Which orbitals give the best lower bound from a few operators: two C–O π bonds and two lone pairs of Ni(CO)₄

Ni(CO)₄, tetrahedral at the metal. Bond lengths in Å: C2–O3 1.15. We keep 8 electrons in 6 localized RHF/6-31G orbitals, and freeze the other 76. Filled in the mean field: 1 = sp(C2), 2 = sp(C6), 3 = π(C2–O3), 4 = π′(C2–O3). Empty: 5 = π*(C2–O3), 6 = π*′(C2–O3).

Let a_p and b_p remove an up and a down electron from orbital p, and E_pq = a_p†a_q + b_p†b_q. Then H = Σ h_pq E_pq + ½ Σ (pq|rs) (E_pq E_rs − δ_qr E_ps) is defined by these rounded integrals, with h_pq = h_qp and (pq|rs) = (qp|rs) = (rs|pq). Any others are set to zero. That can drop small repulsion integrals, apart from their mean field, which we add to h. With that and the rounding, this H is only a model of the active space. Energies are in millihartree.
h11 = −3207, h22 = −2455, h33 = −3441, h44 = −3439, h55 = −2956, h66 = −2947, h12 = −61, h13 = −14, h14 = −3, h15 = −27, h16 = −6, h23 = −12, h24 = −6, h25 = −80, h26 = −19, h35 = 88, h46 = 91, h56 = −4
(11|11) = 620, (11|22) = 241, (11|33) = 358, (11|44) = 358, (11|55) = 490, (11|66) = 490, (22|22) = 620, (22|33) = 162, (22|44) = 160, (22|55) = 212, (22|66) = 205, (33|33) = 637, (33|44) = 583, (33|55) = 499, (33|66) = 467, (44|44) = 637, (44|55) = 467, (44|66) = 499, (55|55) = 537, (55|66) = 494, (66|66) = 537
(12|12) = 4, (13|13) = 18, (14|14) = 18, (15|15) = 64, (16|16) = 64, (25|25) = 6, (34|34) = 27, (35|35) = 137, (36|36) = 13, (45|45) = 13, (46|46) = 137, (56|56) = 21
(11|12) = 5, (11|23) = 9, (11|24) = 2, (11|25) = 21, (11|26) = 5, (11|35) = 102, (11|46) = 102, (22|12) = 5, (22|13) = 7, (22|14) = 2, (22|15) = 13, (22|16) = 3, (22|25) = −39, (22|26) = −9, (22|35) = 27, (22|46) = 25, (22|56) = 2, (33|23) = −7, (33|25) = 25, (33|26) = 5, (33|35) = −119, (33|46) = −101, (44|23) = −6, (44|24) = −2, (44|25) = 22, (44|26) = 6, (44|35) = −101, (44|46) = −119, (55|12) = 2, (55|23) = 3, (55|25) = 24, (55|26) = 5, (55|35) = 23, (55|46) = 16, (66|12) = 2, (66|23) = 2, (66|25) = 22, (66|26) = 6, (66|35) = 16, (66|46) = 23
(12|13) = 4, (12|15) = 9, (12|16) = 2, (13|15) = 32, (14|16) = 32, (15|25) = −2, (23|35) = 9, (23|46) = 8, (24|35) = 2, (24|46) = 2, (26|56) = 2, (34|36) = −9, (34|45) = −9, (34|56) = 16, (35|46) = 111, (36|45) = 13, (36|56) = 4, (45|56) = 4

E₀ is the lowest energy of this finite-basis H for 8 electrons with total spin 0. ⟨H⟩ is linear in the moments γ_pq = ⟨E_pq⟩ and Γ(pq|rs) = ⟨E_pq E_rs⟩ − δ_qr γ_ps, the spin-free one- and two-electron reduced density matrices (RDMs). As H is real, we can take the state to be real, with γ_pq = γ_qp and Γ(pq|rs) = Γ(rs|pq) = Γ(qp|sr). Minimizing ⟨H⟩ over all values of the moments that meet a chosen set of necessary conditions is a semidefinite program, and gives a lower bound (the variational 2-RDM method, or bootstrap).

Our operators are the excitations E_pq, the triplet excitations M_pq = √6 b_p†a_q, the singlet pairs S_pq = b_q a_p + b_p a_q, the triplet pairs T_pq = √6 a_q a_p, the hole pairs S† and T†, and c_p = √2 a_p and c†. The square roots only clear fractions. Averaging a state over all directions of its spin leaves γ and Γ unchanged, so we always do so, for trial states too. Then γ and Γ determine the averages of our operators' products. Normal ordering gives
⟨E_pq†E_rs⟩ = δ_pr γ_qs + Γ(qp|rs)
⟨S_pq†S_rs⟩ = Γ(pr|qs) + Γ(ps|qr)
⟨T_pq†T_rs⟩ = Γ(pr|qs) − Γ(ps|qr)
For holes, add 2δ_pq w_rs + 2δ_rs w_pq − δ_ps w_rq − δ_rq w_ps to each Γ(pq|rs), where w = δ − γ.

The N-representability conditions that we impose are:
- Sum rules, two for the number of electrons and one for the total spin: Σ γ_pp = 8, Σ_r Γ(pq|rr) = 7γ_pq and Σ_r Γ(pr|rq) = −2γ_pq.
- Box bounds: 0 ≤ γ_pp ≤ 2, 0 ≤ Γ(pp|qq) ≤ 4, and any other γ is within ±1 and Γ within ±2.
- ⟨A†A⟩ ≥ 0 for each single operator A above.
- The square O†O has ⟨O†O⟩ ≥ 0 for every real combination O of the operators in a chosen basis, so that their moment matrix ⟨A†B⟩ is positive semidefinite. It has a block for each type of operator, and the constant 1 counts as type E. Complete blocks give the P (S, T), Q (S†, T†) and G (E, M) conditions.

This H is small enough to diagonalize, so we do that first. To make a trial state, we take the main kets of the exact lowest state, and optimize and round their amplitudes. This trial state, which we don't normalize, gives an upper bound. In its kets, pq creates the singlet pair a_p†b_q† + a_q†b_p†, and pp creates a_p†b_p†.
ψ = 200|11 22 33 44⟩ − 22|11 22 33 66⟩ − 22|11 22 44 55⟩ − 13|11 22 35 46⟩ − 11|22 33 44 55⟩ − 11|22 33 44 66⟩ + 5|11 22 33 46⟩ + 5|11 22 35 44⟩ + 5|11 22 35 66⟩ + 5|11 22 46 55⟩ + 3|11 22 34 56⟩ + 2|11 22 55 66⟩ − 2|22 33 46 55⟩ + 2|22 33 55 66⟩ − 2|22 35 44 66⟩ + 2|22 44 55 66⟩
Its energy is U ≈ −15324.936, and its correlation energy, counted from its first ket, is 69. The orbitals hold 1.99, 2.00, 1.95, 1.95, 0.05 and 0.05 electrons, each rounded separately. By the gap we mean U minus the lower bound, and by a gain or loss a rise or fall of the lower bound. We also solve with complete blocks beforehand, and use that bound and E₀ to judge our progress and decide when to stop.

We start with these operators in the basis:
Complete blocks: M
The bound is then −16200.

A complete block is the same condition in any orbitals, but a few operators are not, and nor are the box bounds. We add up to 13 operators in these orbitals, and then start again in atom-centred orbitals that span the same space. To set that budget, we made a first run in each set of orbitals, not shown here. Each could go past 11 operators while its gap was still large, but had to stop once it had 23 or more. They added 17 and 13 respectively. We took the smallest number, but at least 11. At each step we look for single operators or small groups that would rule out the current minimizer, and shortlist them, mainly by cheap estimates that use ψ. We try each candidate by solving again, and keep the one that raises the bound most per operator. Those that we show or work through are picked afterwards: the winner, and a sample that favours large gains and violations. Choices are made before rounding, and ties or very near ties are broken arbitrarily. Gains, losses and computed bounds follow from the rounded gaps, so a very small gain or loss shows as zero. Moments, matrix entries, weights and other diagnostics are each rounded from unrounded values, so they can disagree in the last digits, or show as zero when small. Numbers are computed in floating point unless they are called proved. Proved bounds are rounded outwards, and the windows between them come from the printed numbers, as do percentages. By the minimizer we mean the optimal moments, taken near their analytic centre if they aren't unique.

The dual solution is a certificate: it writes ⟨H⟩ as the bound plus nonnegative terms, such as weighted squares. A term's slack is its value in ψ, so the slacks add up to the gap and show where the bound, or ψ, falls short. In a tight certificate, an operator's square can therefore have a large weight only if the operator nearly annihilates ψ. A certificate's split into squares isn't unique, so squares that we quote in different places can come from different splits.

Step 1. The gap is 875. We try 12 candidates, and show 7.
Terms with most slack, taking at most one from each block: the square of M54 − 0.99 M36 + 0.53 M63 − 0.47 M45 + … with weight 29 has 181.
(a) The minimizer has γ55 = 1.29 (0.05 in ψ) and Γ(34|45) = −1.48 (−0.04 in ψ; coefficient −18 in ⟨H⟩, counting every term with this moment). For A = T34†, B = T45† and C = T36†,
⟨A†A⟩ = 6 − 3γ33 − 3γ44 + Γ(33|44) − Γ(34|43) = 0
⟨A†B⟩ = 3γ35 + Γ(34|45) − Γ(35|44) = −2.92, ⟨B†B⟩ = 6 − 3γ44 − 3γ55 + Γ(44|55) − Γ(45|54) = 0.22
⟨A†C⟩ = −3γ46 + Γ(33|46) − Γ(34|63) = 2.91, ⟨B†C⟩ = Γ(34|65) − Γ(35|64) = 1.79, ⟨C†C⟩ = 6 − 3γ33 − 3γ66 + Γ(33|66) − Γ(36|63) = 0.35
So O = A + 0.9B − 0.8C has ⟨O†O⟩ = −12, against 0.2 in ψ.
Adding T34†, T36† and T45† gains 597.
(b) The minimizer has Γ(36|45) = 2 (0.09 in ψ; coefficient 26 in ⟨H⟩) and Γ(35|46) = −1.98 (−0.27 in ψ; coefficient 222 in ⟨H⟩). For A = T34† and B = T56†,
⟨A†A⟩ = 6 − 3γ33 − 3γ44 + Γ(33|44) − Γ(34|43) = 0
⟨A†B⟩ = Γ(35|46) − Γ(36|45) = −3.98, ⟨B†B⟩ = 6 − 3γ55 − 3γ66 + Γ(55|66) − Γ(56|65) = 1.77
So O = A + 0.8B has ⟨O†O⟩ = −5.2, against 3.1 in ψ.
Adding T34† and T56† gains 436.
(c) The minimizer has Γ(34|45) = −1.48 (−0.04 in ψ; coefficient −18 in ⟨H⟩) and Γ(35|44) = 1.45 (0.07 in ψ; coefficient −202 in ⟨H⟩). For A = T34, B = T45 and C = T36,
⟨A†A⟩ = Γ(33|44) − Γ(34|43) = 1.77
⟨A†B⟩ = Γ(34|45) − Γ(35|44) = −2.92, ⟨B†B⟩ = Γ(44|55) − Γ(45|54) = 1.98
⟨A†C⟩ = Γ(33|46) − Γ(34|63) = 2.91, ⟨B†C⟩ = Γ(34|65) − Γ(35|64) = 1.79, ⟨C†C⟩ = Γ(33|66) − Γ(36|63) = 2.12
So O = A + 0.9B − 0.8C has ⟨O†O⟩ = −7.8, against 5.7 in ψ.
Adding T34, T36 and T45 gains 361.
Gains from other candidates: E44, E46 and E53 → 256; T34† and T36† → 233; T34† and T45† → 233; T34†, T45† and T56† → 496.
We keep T34† and T56†.

Step 2. The gap is 439. We try 20 candidates, and show 7.
Slack in each block or other part of the certificate, leaving out any that rounds to zero: single operators 2, M 310, T† 127.
(a) The minimizer has γ55 = 1.23 (0.05 in ψ) and Γ(35|44) = 1.51 (0.07 in ψ; coefficient −202 in ⟨H⟩). For A = T45† and B = T34†,
⟨A†A⟩ = 6 − 3γ44 − 3γ55 + Γ(44|55) − Γ(45|54) = 0.08
⟨A†B⟩ = 3γ35 + Γ(34|45) − Γ(35|44) = −2.62, ⟨B†B⟩ = 6 − 3γ33 − 3γ44 + Γ(33|44) − Γ(34|43) = 0.46
So O = A + 0.9B has ⟨O†O⟩ = −4.3, against 0.08 in ψ.
Adding T45† gains 60.
(b) The minimizer has Γ(34|56) = −1.26 (0.00 in ψ; coefficient 32 in ⟨H⟩), Γ(14|16) = −0.41 (0.00 in ψ; coefficient 64 in ⟨H⟩), Γ(13|15) = −0.38 (0.00 in ψ; coefficient 64 in ⟨H⟩), Γ(11|11) = 0.88, Γ(33|55) = 1.06, Γ(35|53) = −0.53, Γ(36|54) = 0.41, Γ(44|66) = 1.10 and Γ(46|64) = −0.57. For O = S35 + S46 + 0.6 S11,
⟨O†O⟩ = [Γ(33|55) + Γ(35|53)] + [Γ(44|66) + Γ(46|64)] + 0.72Γ(11|11) + 2[Γ(34|56) + Γ(36|54)] + 2.4Γ(13|15) + 2.4Γ(14|16) = 0.53 + 0.53 + 0.63 − 1.70 − 0.91 − 0.98 = −1.90, against 1.5 in ψ.
Adding S11, S35 and S46 gains 36.
Gains from other candidates: S35† and S46† → 36; T13† → 0; T26† → 1; T36† → 56; T46† → 1.
We keep T45†, which puts a triplet pair into π′(C2–O3) and π*(C2–O3).

Step 3. The gap is 379. We try 19 candidates.
The off-diagonal moments that lower the minimizer's energy most, relative to ψ, are Γ(11|46) = −1.18 (0.05 in ψ; coefficient 204 in ⟨H⟩), Γ(33|46) = 1.27 (0.07 in ψ; coefficient −202 in ⟨H⟩), Γ(35|64) = −0.66 (0.07 in ψ; coefficient 222 in ⟨H⟩) and Γ(11|35) = −0.68 (0.05 in ψ; coefficient 204 in ⟨H⟩).
As a check, we then solve for each operator not yet in block T†, with these gains: T12† → 0; T13† → 0; T14† → 0; T15† → 0; T16† → 1; T23† → 1; T24† → 1; T25† → 0; T26† → 2; T35† → 0; T36† → 114; T46† → 0.
The best of these is also the best of our candidates. We keep T36†, which puts a triplet pair into π(C2–O3) and π*′(C2–O3).

In tables, O combines the new operators, and perhaps some already in the basis, so that its square has a negative average at the minimizer.

Steps 4 to 7, showing only what we keep:
step | gap | add | O | ⟨O†O⟩ | in ψ | gain
4 | 265.3 | S44†, S46† | S46† − 0.9 S44† | −1.0 | 0.04 | 31.1
5 | 234.2 | S35† | S35† + S46† − 0.6 S44† | −1.0 | 0.08 | 21.4
6 | 212.8 | S11†, S66† | S11† + S44† + 0.6 S66† | −1.2 | 0.75 | 36.4
7 | 176.4 | E35, E46, E53, E64 | E35 + E46 + 0.7 E53 + 0.6 E64 | −2.0 | 0.75 | 80.2

With 13 operators added, the bound is −15421.1 and the gap is 96.2.

The sum-of-squares certificate for the conditions that we chose, rounded to rational numbers and verified in exact arithmetic, proves E₀ ≥ −15421.2. These are some of its main squares:
weight | operator | slack
86 | E46 + 0.82 E35 + 0.55 E53 + 0.43 E64 | 31
83 | S44† − 0.66 S46† + 0.13 S66† − 0.09 S35† + … | 1
81 | M35 + 0.37 M33 − 0.28 M55 + 0.27 M44 + … | 2
Since E46 puts an electron into the nearly full π′(C2–O3), it nearly annihilates ψ, and its square averages to only 0.070 there.
To see why S44† and S66† go together, note that S44†|11 22 33 66⟩ = S66†|11 22 33 44⟩. These kets have amplitudes −22 and 200 in ψ, so they cancel in S44† + 0.11 S66†. Its square averages to 0.0059 in ψ, against 0.051 for S44† alone.
Since M35 puts an electron into the nearly full π(C2–O3), it nearly annihilates ψ, and its square averages to only 0.078 there.

With the trial state, we have proved −15421.2 ≤ E₀ ≤ −15324.9, a window of 96.3, or 1.4 times ψ's correlation energy. Our earlier diagonalization gave E₀ ≈ −15325.4, so the lower bound is off by 95.8 and the upper by 0.5.

Now take atom-centred orbitals. In terms of the first set of orbitals χ, they are:
1 = sp(C2) ≈ χ1
2 = sp(C6) ≈ 0.99χ2 − 0.11χ5
3 = p(C2) ≈ 0.11χ2 + 0.50χ3 + 0.86χ5
4 = p(O3) ≈ 0.86χ3 − 0.50χ5
5 = p′(C2) ≈ 0.50χ4 + 0.86χ6
6 = p′(O3) ≈ 0.86χ4 − 0.50χ6
The integrals are rounded afresh, so E₀ may change a little:
h11 = −3209, h22 = −2442, h33 = −3013, h44 = −3398, h55 = −2993, h66 = −3395, h12 = −60, h13 = −37, h14 = 2, h15 = −9, h16 = 1, h23 = −22, h24 = 12, h25 = −5, h26 = 5, h34 = −163, h35 = −2, h56 = −169
(11|11) = 620, (11|22) = 240, (11|33) = 547, (11|44) = 303, (11|55) = 545, (11|66) = 303, (22|22) = 627, (22|33) = 219, (22|44) = 149, (22|55) = 214, (22|66) = 148, (33|33) = 613, (33|44) = 369, (33|55) = 550, (33|66) = 361, (44|44) = 827, (44|55) = 360, (44|66) = 743, (55|55) = 610, (55|66) = 368, (66|66) = 826
(12|12) = 2, (13|13) = 82, (15|15) = 81, (34|34) = 5, (35|35) = 31, (46|46) = 42, (56|56) = 5
(11|12) = 5, (11|23) = −10, (11|25) = −2, (11|34) = −8, (11|56) = −7, (22|12) = 3, (22|13) = 16, (22|15) = 4, (22|23) = 8, (22|25) = 2, (22|34) = −7, (22|56) = −7, (33|12) = 3, (33|23) = −15, (33|25) = −3, (44|23) = −9, (44|24) = 4, (44|25) = −2, (44|34) = −6, (44|56) = −4, (55|12) = 2, (55|23) = −13, (55|25) = −4, (55|56) = 2, (66|23) = −9, (66|24) = 4, (66|25) = −2, (66|34) = −5, (66|56) = −5
(13|14) = −4, (15|16) = −4, (34|56) = 4, (35|46) = 4

As before, we first diagonalize H, solve with complete blocks, and make a trial state:
ψ = 50|11 22 44 66⟩ + 47|11 22 34 66⟩ + 47|11 22 44 56⟩ + 27|11 22 34 56⟩ + 22|11 22 33 66⟩ + 22|11 22 44 55⟩ + 8|11 22 33 56⟩ + 8|11 22 34 55⟩ + 7|11 23 44 66⟩ + 6|11 23 44 56⟩ − 6|11 24 33 66⟩ − 4|22 33 44 56⟩ − 4|22 33 44 66⟩ − 4|22 34 55 66⟩ − 4|22 44 55 66⟩ + 3|11 23 44 55⟩ − 3|11 24 33 56⟩ + 2|11 22 33 55⟩ + 2|11 22 35 46⟩ − 2|22 33 44 55⟩ − 2|22 33 55 66⟩ − |11 24 33 55⟩ + |11 25 34 66⟩ + |11 25 44 66⟩ − |11 26 44 55⟩
Its energy is U ≈ −15325.255, and its correlation energy, counted from the determinant of its most occupied natural orbitals, is 69. The orbitals hold 1.99, 1.98, 0.58, 1.45, 0.56 and 1.44 electrons.

With the same starting basis, the bound is −15552.8.

Step 1. The gap is 227.5. We try 12 candidates, and show 10.
Terms with most slack: the square of T46† with weight 169 has 56; the square of M54 − 0.74 M53 + 0.64 M36 − 0.58 M35 + … with weight 21 has 33.
(a) The minimizer has Γ(44|55) = 1.59 (0.91 in ψ), Γ(44|44) = 0.44 (0.98 in ψ), γ44 = 1.22, γ55 = 0.86, Γ(44|56) = 1.11, Γ(55|55) = 0.16, Γ(55|56) = 0.23 and Γ(56|65) = 0.62. For O = E44 − E55 − 0.5 E65,
⟨O†O⟩ = [γ44 + Γ(44|44)] + [γ55 + Γ(55|55)] + 0.25[γ55 + Γ(56|65)] − 2Γ(44|55) − Γ(44|56) + Γ(55|56) = 1.66 + 1.02 + 0.37 − 3.18 − 1.11 + 0.23 = −1.01, against 0.45 in ψ.
Adding E44, E55 and E65 gains 50.6.
(b) The minimizer has Γ(44|66) = 0.89 (2.00 in ψ). For A = S46† and B = S35†,
⟨A†A⟩ = 2 − γ44 − γ66 + Γ(44|66) + Γ(46|64) = 0
⟨A†B⟩ = Γ(34|56) + Γ(36|54) = 0.19, ⟨B†B⟩ = 2 − γ33 − γ55 + Γ(33|55) + Γ(35|53) = 0.45
So O = A − 0.4B has ⟨O†O⟩ = −0.080, against 0.038 in ψ.
Adding S35† and S46† gains 9.3.
(c) The minimizer has Γ(33|66) = 1.61 (0.93 in ψ) and Γ(66|66) = 0.44 (0.97 in ψ). For A = E66, B = E33 and C = E65,
⟨A†A⟩ = γ66 + Γ(66|66) = 1.66
⟨A†B⟩ = Γ(33|66) = 1.61, ⟨B†B⟩ = γ33 + Γ(33|33) = 1.05
⟨A†C⟩ = γ56 + Γ(56|66) = 1.32, ⟨B†C⟩ = Γ(33|56) = 0.45, ⟨C†C⟩ = γ55 + Γ(56|65) = 1.48
So O = A − 0.9B − 0.5C has ⟨O†O⟩ = −0.93, against 0.46 in ψ.
Adding E33, E65 and E66 gains 50.2.
Gains from other candidates: E33 and E66 → 16.3; E44 and E55 → 16.7; S34†, S44† and S66† → 24.1; S44† and S66† → 6.3; S55† and S66† → 13.9; T34† and T56† → 3.3; T35† and T46† → 31.4.
We keep E44, E55 and E65. Note that E55|11 22 44 56⟩ = 0.5 E44|11 22 44 56⟩. So this ket of ψ is annihilated by E55 − 0.5 E44. Its square averages to 0.35 in ψ, against 0.65 for E55 alone. The new certificate has E44 in the square of E55 − 0.93 E44 + 0.53 E65, with weight 79.

Step 2. The gap is 176.9. We try 30 candidates, and show 7.
Off the diagonal, the energy is lowered most by Γ(15|15) = −0.36 (−0.08 in ψ; coefficient 81 in ⟨H⟩), Γ(13|13) = −0.27 (−0.08 in ψ; coefficient 82 in ⟨H⟩) and Γ(46|46) = −0.25 (0.00 in ψ; coefficient 42 in ⟨H⟩).
add | O | ⟨O†O⟩ | in ψ | gain
E11, E33, E56, E66 | E66 − 0.9 E11 − 0.7 E33 + 0.7 E44 + 0.3 E56 | −1.5 | 0.79 | 120.0
E11, E66 | E11 − 0.8 E44 − 0.7 E66 | −0.60 | 0.33 | 56.3
E33, E66 | E66 − 0.8 E33 − 0.6 E65 | −0.66 | 0.37 | 49.1
E43 | E43 − 0.8 E65 − 0.3 E44 | −0.13 | 0.20 | 2.8
E66 | E55 + E65 − 0.8 E66 − 0.6 E44 | −0.73 | 0.63 | 26.6
S11†, S44†, S66† | S44† + S66† + 0.6 S11† | −1.5 | 0.24 | 22.9
T45†, T46† | T46† + 0.5 T45† | −0.53 | 0.018 | 48.9
We keep E11, E33, E56 and E66. Note that E66|11 22 34 66⟩ = E11|11 22 34 66⟩. So this ket of ψ is annihilated by E66 − E11. Its square averages to 0.65 in ψ, against 2.4 for E66 alone. The new certificate has E11 in the square of E66 − 0.74 E11 − 0.62 E65 − 0.61 E55 + …, with weight 142.

Step 3. The gap is 56.9. We try 31 candidates, and show 8.
Slack by part: single operators 2, E 15, M 40.
(a) The minimizer has Γ(23|32) = −0.60 (−0.54 in ψ; coefficient 0 in ⟨H⟩) and Γ(23|55) = 0.18 (0.11 in ψ; coefficient −26 in ⟨H⟩). For A = E23, B = E55 and C = E65,
⟨A†A⟩ = γ33 + Γ(23|32) = 0.0487
⟨A†B⟩ = Γ(23|55) = 0.178, ⟨B†B⟩ = γ55 + Γ(55|55) = 0.68
⟨A†C⟩ = Γ(23|56) = 0.135, ⟨B†C⟩ = Γ(55|56) = 0.15, ⟨C†C⟩ = γ55 + Γ(56|65) = 1.03
So O = A − 0.2B − 0.1C has ⟨O†O⟩ = −0.0060, against 0.0075 in ψ.
Adding E23 gains 0.3.
(b) The minimizer has Γ(34|55) = 0.32 (0.42 in ψ; coefficient 0 in ⟨H⟩) and Γ(44|44) = 0.85 (0.98 in ψ). For A = E43, B = E44, C = E55 and D = E33,
⟨A†A⟩ = γ33 + Γ(34|43) = 1.10
⟨A†B⟩ = γ34 + Γ(34|44) = 1.49, ⟨B†B⟩ = γ44 + Γ(44|44) = 2.28
⟨A†C⟩ = Γ(34|55) = 0.32, ⟨B†C⟩ = Γ(44|55) = 0.96, ⟨C†C⟩ = γ55 + Γ(55|55) = 0.68
⟨A†D⟩ = Γ(33|34) = 0.17, ⟨B†D⟩ = Γ(33|44) = 0.66, ⟨C†D⟩ = Γ(33|55) = 0.28, ⟨D†D⟩ = γ33 + Γ(33|33) = 0.75
So O = A − B + 0.7C + 0.3D has ⟨O†O⟩ = −0.27, against 0.095 in ψ.
Adding E43 gains 13.1.
Gains from other candidates: E22 → 2.5; E42 → 0.8; S11† and S44† → 7.8; S11†, S44† and S66† → 12.3; S34† and S44† → 3.0; T35†, T45† and T46† → 1.3.
We keep E43, which moves an electron from p(C2) to p(O3). The operator E43 − 0.6 E44 takes an electron from the antibonding combination of p(C2) and p(O3), φ3 − 0.6φ4 (where φ_p is orbital p), which holds only 0.08 electrons. So its square averages to only 0.12 in ψ, against 1.0 for E43 alone. The new certificate has E43 in the square of E43 − 0.87 E44 + 0.64 E55 + 0.47 E33 + …, with weight 70, and its cross terms with E43 supply −122 of the coefficient −326 of γ34 in ⟨H⟩.

Step 4. The gap is 43.8. We try 30 candidates, and show 8.
(a) The minimizer has Γ(11|11) = 1.88 (1.99 in ψ) and Γ(44|44) = 0.89 (0.98 in ψ). For A = E11, B = E44, C = E34 and D = E65,
⟨A†A⟩ = γ11 + Γ(11|11) = 3.811
⟨A†B⟩ = Γ(11|44) = 2.786, ⟨B†B⟩ = γ44 + Γ(44|44) = 2.320
⟨A†C⟩ = Γ(11|34) = 1.665, ⟨B†C⟩ = Γ(34|44) = 0.634, ⟨C†C⟩ = γ44 + Γ(34|43) = 1.86
⟨A†D⟩ = Γ(11|56) = 1.643, ⟨B†D⟩ = Γ(44|56) = 1.155, ⟨C†D⟩ = Γ(34|56) = 0.52, ⟨D†D⟩ = γ55 + Γ(56|65) = 1.05
So O = A − 0.9B − 0.5C − 0.3D has ⟨O†O⟩ = −0.066, against 0.085 in ψ.
Adding E34 gains 6.9.
(b) The minimizer has Γ(14|14) = −0.107 (−0.02 in ψ; coefficient 0 in ⟨H⟩), Γ(11|11) = 1.88 (1.99 in ψ), Γ(44|44) = 0.89 (0.98 in ψ), γ11 = 1.927 and γ44 = 1.430. For O = S11† + S44†,
⟨O†O⟩ = [4 − 4γ11 + 2Γ(11|11)] + [4 − 4γ44 + 2Γ(44|44)] + 4Γ(14|14) = 0.05 + 0.06 − 0.43 = −0.32, against 0.10 in ψ.
Adding S11† and S44† gains 7.3.
Gains from other candidates: E15 → 0.0; E22 → 1.5; S11† and S33† → 7.0; S11†, S33† and S66† → 13.6; S11†, S44† and S66† → 15.2; T34† and T56† → 2.7.
We keep E34, which moves an electron from p(O3) to p(C2). The operator E34 − 1.7 E33 takes an electron from the antibonding combination of p(O3) and p(C2), φ4 − 1.7φ3, which holds only 0.08 electrons. So its square averages to only 0.35 in ψ, against 1.9 for E34 alone. The new certificate has E34 in the square of E44 − 0.91 E11 + 0.61 E66 − 0.5 E33 + 0.36 E34 + …, with weight 98.

Step 5. The gap is 36.9. We try 31 candidates, and show 6.
Slack by part: single operators 3.2, E 9.7, M 24.0.
Terms with most slack: the square of M13 − 0.69 M14 − 0.37 M31 − 0.34 M15 + … with weight 33 has 7; the square of E11 − 0.67 E66 − 0.54 E44 − 0.27 E56 + … with weight 106 has 5.
Off the diagonal, the energy is lowered most by Γ(13|13) = −0.27 (−0.08 in ψ; coefficient 82 in ⟨H⟩), Γ(15|15) = −0.27 (−0.08 in ψ; coefficient 81 in ⟨H⟩), Γ(46|46) = −0.11 (0.00 in ψ; coefficient 42 in ⟨H⟩) and Γ(35|35) = −0.11 (0.00 in ψ; coefficient 31 in ⟨H⟩).
add | O | ⟨O†O⟩ | in ψ | gain
E22 | E66 − 0.9 E22 − 0.5 E65 + 0.35 E44 + 0.22 E56 | −0.030 | 0.033 | 2.2
E23 | E23 − 0.4 E43 − 0.4 E55 + 0.3 E44 | −0.029 | 0.029 | 0.6
E32 | E65 − 0.5 E43 − 0.44 E66 + 0.4 E55 − 0.1 E32 | −0.019 | 0.028 | 1.1
S11†, S33† | S11† + 0.3 S33† | −0.15 | 0.10 | 7.8
S11†, S33†, S55† | S11† + 0.3 S33† + 0.3 S55† | −0.35 | 0.18 | 21.6
T34†, T56† | T34† + T56† | −0.45 | 0.003 | 3.9
We keep S11†, S33† and S55†. Note that S11†|22 34 55 66⟩ = S55†|11 22 34 66⟩. These kets have amplitudes −4 and 47 in ψ, so they cancel in S11† + 0.085 S55†. Its square averages to 0.014 in ψ, against 0.026 for S11† alone. The new certificate has S55† in the square of S11† + 0.13 S33† + 0.13 S55†, with weight 159, and its cross terms with S55† supply 11 of the coefficient 31 of Γ(35|35) in ⟨H⟩.

Step 6. The gap is 15.30. We try 24 candidates, and show 9.
Off the diagonal, the energy is lowered most by Γ(46|46) = −0.08 (0.00 in ψ; coefficient 42 in ⟨H⟩), Γ(15|15) = −0.12 (−0.08 in ψ; coefficient 81 in ⟨H⟩) and Γ(35|53) = −0.23 (−0.14 in ψ; coefficient 31 in ⟨H⟩).
add | O | ⟨O†O⟩ | in ψ | gain
1 | E66 − 0.54 E65 + 0.37 E44 + 0.2 E56 − 1.7 | −0.011 | 0.0085 | 1.66
E21 | E55 + E65 − 0.92 E11 − 0.4 E21 + 0.3 E34 + 0.2 E43 | −0.0027 | 0.13 | 0.02
E22 | E66 − 0.7 E22 − 0.7 E65 + 0.4 E43 + 0.2 E56 | −0.026 | 0.017 | 1.66
E42 | E65 − 0.9 E66 + 0.53 E33 + 0.5 E55 + 0.2 E42 − 0.17 E56 | −0.0091 | 0.034 | 0.10
E52 | E43 − 0.89 E44 + 0.53 E55 + 0.52 E33 − 0.19 E34 − 0.04 E52 | −0.0016 | 0.026 | 0.07
S13† | S11† + S13† + 0.13 S55† + 0.1 S33† | −0.012 | 0.010 | 0.05
S22† | S22† − 0.9 S11† − 0.15 S33† − 0.1 S55† | −0.016 | 0.012 | 0.11
S44† | S11† + 0.7 S44† + 0.2 S55† | −0.10 | 0.063 | 0.15
S66† | S11† + 0.8 S66† | −0.10 | 0.067 | 0.23
We keep the constant.

With 13 operators added, the bound is −15338.90 and the gap is 13.64.

The sum-of-squares certificate for the conditions that we chose, rounded to rational numbers and verified in exact arithmetic, proves E₀ ≥ −15338.90. These are some of its main squares:
weight | operator | slack
236 | E66 + 0.65 E44 − 0.56 E65 − 1.56 + … | 1.7
116 | M22 + 0.69 M55 + 0.65 M66 + 0.61 M33 + … | 0.7
88 | E44 − 0.94 E43 − 0.52 E33 − 0.42 E11 + … | 1.1

With the trial state, we have proved −15338.90 ≤ E₀ ≤ −15325.25, a window of 13.65, or 20% of ψ's correlation energy. Our earlier diagonalization gave E₀ ≈ −15326.23, so the lower bound is off by 12.67 and the upper by 0.98.

Each set of orbitals has its own trial state, and complete blocks would leave them gaps of 3.34 and 3.82. So to compare them, we give how far each gap is above that:
operators added, at most | localized orbitals | atom-centred orbitals
0 | 872 | 223.7
3 | 376 | 173.1
5 | 262.0 | 173.1
8 | 209.5 | 40.0
10 | 173.1 | 33.1
13 | 92.9 | 9.82